Klein–Gordon levels of a spinless particle in the exponential well, from both sides

In the continuum in two dimensions (ħ = c = 1, unit mass), (E − V)²ψ = (1 − ∇²)ψ with V = −3e^(−0.4r). Bound the lowest positive E for |m| = 2, |m| = 3 and |m| = 4. Errors are relative to the binding energy 1 − E.

Bounds are rounded outwards (lower ones down, upper ones up). Errors come from the printed numbers.

In each sector, and for any φ(r), completing a square gives 1 − ∇² ≥ M = 1 + φ′ + (2|m| + 1)φ/r − φ². A solution needs (E − V)² ≥ M somewhere, and V ≤ 0, so E ≥ inf L with L = V + √M. From above, a trial energy E < 1 is at or above the level once ⟨(E − V)²⟩ ≥ 1 + ⟨p²⟩ in some state, so any reduced radial function u gives E ≤ ⟨V⟩ + √(1 + ⟨p²⟩ − ⟨V²⟩ + ⟨V⟩²). From a simple start, and with coefficients from convex optimization, each step adds the term that does best and can be rounded and proved in interval arithmetic, with near ties going to the shorter formula. A few of the others, picked by rank, are compared with it, using unrounded and uncertified optima. The tables give L at a few radii, the lower bound's error, and the time to round and prove it. Errors are measured from the middle of a validated node count's interval.

Take |m| = 2.
1. With φ = 0.98, M = 4.9/r + 0.0396 and L ≥ 0.167, tightest at r ≈ 1.4.
2. Adding r e^(−0.2r) removes 67% of the error. That gain would be 92% as large with r/(4 + r²) and 41% with r/(0.25 + r²). With φ = 0.9 + 0.23r e^(−0.2r), M = 4.5/r + 0.19 + 1.38e^(−0.2r) − 0.46r e^(−0.2r) − 0.0529r²e^(−0.4r) and L ≥ 0.259, tightest at r ≈ 1.5 and 8.8.
3. Adding r/(4 + r²) removes 98% of the error. That gain would be 94% as large with r e^(−0.5r) and 17% with r/(0.5 + r). With φ = 0.266 + 0.4147r e^(−0.2r) + 1.7675r/(4 + r²), M = 1.33/r + 0.929244 + 2.4882e^(−0.2r) − 0.3035604r e^(−0.2r) − 0.17197609r²e^(−0.4r) + 10.605/(4 + r²) − 0.94031r/(4 + r²) − 1.4659645r²e^(−0.2r)/(4 + r²) − 6.65905625r²/(4 + r²)² and L ≥ 0.30394, tightest at r ≈ 1.1, 2.2 and 4.0.
4. Adding r e^(−2r) removes 43% of the error. That gain would be 51% as large with e^(−5r) and under 1% with e^(−10r). The constant drops out. With φ = 0.508r e^(−0.2r) + 2.2254r/(4 + r²) + 0.667r e^(−2r), φ′ + 5φ/r = 0.1016(30 − r)e^(−0.2r) + 8.9016(6 + r²)/(4 + r²)² + 1.334(3 − r)e^(−2r) and L ≥ 0.30426, tightest at r ≈ 0.86, 1.9 and 3.6.
A node count gives 0.304686 < E < 0.304687.
step | L(0.7) | L(1.3) | L(2) | L(2.9) | L(4) | error | time
1 | 0.386 | 0.168 | 0.230 | 0.375 | 0.519 | 20% | 20 ms
2 | 0.475 | 0.266 | 0.281 | 0.335 | 0.363 | 6.6% | 40 ms
3 | 0.31303 | 0.30436 | 0.30401 | 0.30440 | 0.30398 | 0.11% | 0.2 s
4 | 0.30470 | 0.30456 | 0.30429 | 0.30470 | 0.30490 | 0.061% | 0.2 s
u = r^(5/2) e^(−1.2r) has ⟨p²⟩ = 1.44, ⟨V⟩ = −139968/117649 ≈ −1.18971 and ⟨V²⟩ = 6561/4096 ≈ 1.60181, so the root is about 1.50120 and E ≤ 0.3115 (0.98%). u = r^(5/2) e^(−1.41√(r² + 1)) has ⟨p²⟩ ≈ 1.586843, ⟨V⟩ ≈ −1.252763 and ⟨V²⟩ ≈ 1.730175, so the root is about 1.557589 and E ≤ 0.30483 (0.021%). The Schrödinger level, near 0.4817 with its rest mass, is too high by about 25%.

Take |m| = 3.
1. With φ = 0.9, M = 6.3/r + 0.19 and L ≥ 0.435, tightest at r ≈ 1.5 and ∞.
2. Adding r/(10 + r) removes 81% of the error. That gain would be 99.8% as large with r/(4 + r²). With φ = 1.5 − 0.8r/(10 + r), M = 10.5/r − 1.25 − 6.4/(10 + r) + 2.4r/(10 + r) + 0.8r/(10 + r)² − 0.64r²/(10 + r)² and L ≥ 0.6, tightest at r ≈ 2.5.
3. Adding r/√(4 + r²) removes 99% of the error. That gain would be 99% as large with r/(2 + r). With φ = 0.356 − 1.605r/(10 + r) + 1.5981r/√(4 + r²), φ′ + 7φ/r = 2.492/r − 1.605(80 + 7r)/(10 + r)² + 1.5981(32 + 7r²)/(4 + r²)^(3/2) and L ≥ 0.63927, tightest at r ≈ 1.4 and 3.0.
A node count gives 0.639670 < E < 0.639671.
step | L(1) | L(1.9) | L(2.7) | L(3.9) | L(6) | error | time
1 | 0.537 | 0.469 | 0.570 | 0.713 | 0.841 | 57% | 20 ms
2 | 0.970 | 0.626 | 0.603 | 0.643 | 0.692 | 11% | 70 ms
3 | 0.64561 | 0.63974 | 0.63934 | 0.63968 | 0.63946 | 0.11% | 0.2 s
u = r^(7/2) e^(−1.3r) has ⟨p²⟩ = 1.69, ⟨V⟩ ≈ −0.95486 and ⟨V²⟩ ≈ 1.05244, so the root is about 1.59666 and E ≤ 0.6418 (0.59%). u = r^(7/2) e^(−1.37√(r² + 1)) has ⟨p²⟩ ≈ 1.645041, ⟨V⟩ ≈ −0.946760 and ⟨V²⟩ ≈ 1.024125, so the root is about 1.586591 and E ≤ 0.63984 (0.047%).

Take |m| = 4.
1. With φ = 0.8, M = 7.2/r + 0.36 and L ≥ 0.6, tightest at r ≈ 1.6 and ∞.
2. Adding 1/(10 + r) removes 92% of the error. That gain would be 99% as large with e^(−0.1r). With φ = 0.3 + 13/(10 + r), M = 2.7/r + 0.91 + 117/(r(10 + r)) − 7.8/(10 + r) − 182/(10 + r)² and L ≥ 0.865, tightest at r ≈ 3.2.
3. Adding r/√(4 + r²) removes 96% of the error. That gain would be 98% as large with r/(1 + r²). With φ = −1.63 + 19.08/(10 + r) + 1.68r/√(4 + r²), φ′ + 9φ/r = −14.67/r + 38.16(45 + 4r)/(r(10 + r)²) + 1.68(40 + 9r²)/(4 + r²)^(3/2) and L ≥ 0.88779, tightest at r ≈ 3.5.
A node count gives 0.888706 < E < 0.888707.
step | L(2) | L(2.6) | L(3.7) | L(5.2) | L(8) | error | time
1 | 0.642 | 0.709 | 0.836 | 0.946 | 1.000 | 259% | 10 ms
2 | 0.937 | 0.877 | 0.869 | 0.894 | 0.910 | 21% | 50 ms
3 | 0.89086 | 0.88917 | 0.88783 | 0.88919 | 0.88873 | 0.82% | 0.2 s
u = r^(9/2) e^(−1.2r) has ⟨p²⟩ = 1.44, ⟨V⟩ ≈ −0.642175 and ⟨V²⟩ = 531441/1048576 ≈ 0.506822, so the root is about 1.531524 and E ≤ 0.88935 (0.58%).

Without the node counts, the best bounds above put the steps from one of these levels to the next between 0.3344 and 0.3356, and between 0.2479 and 0.2501.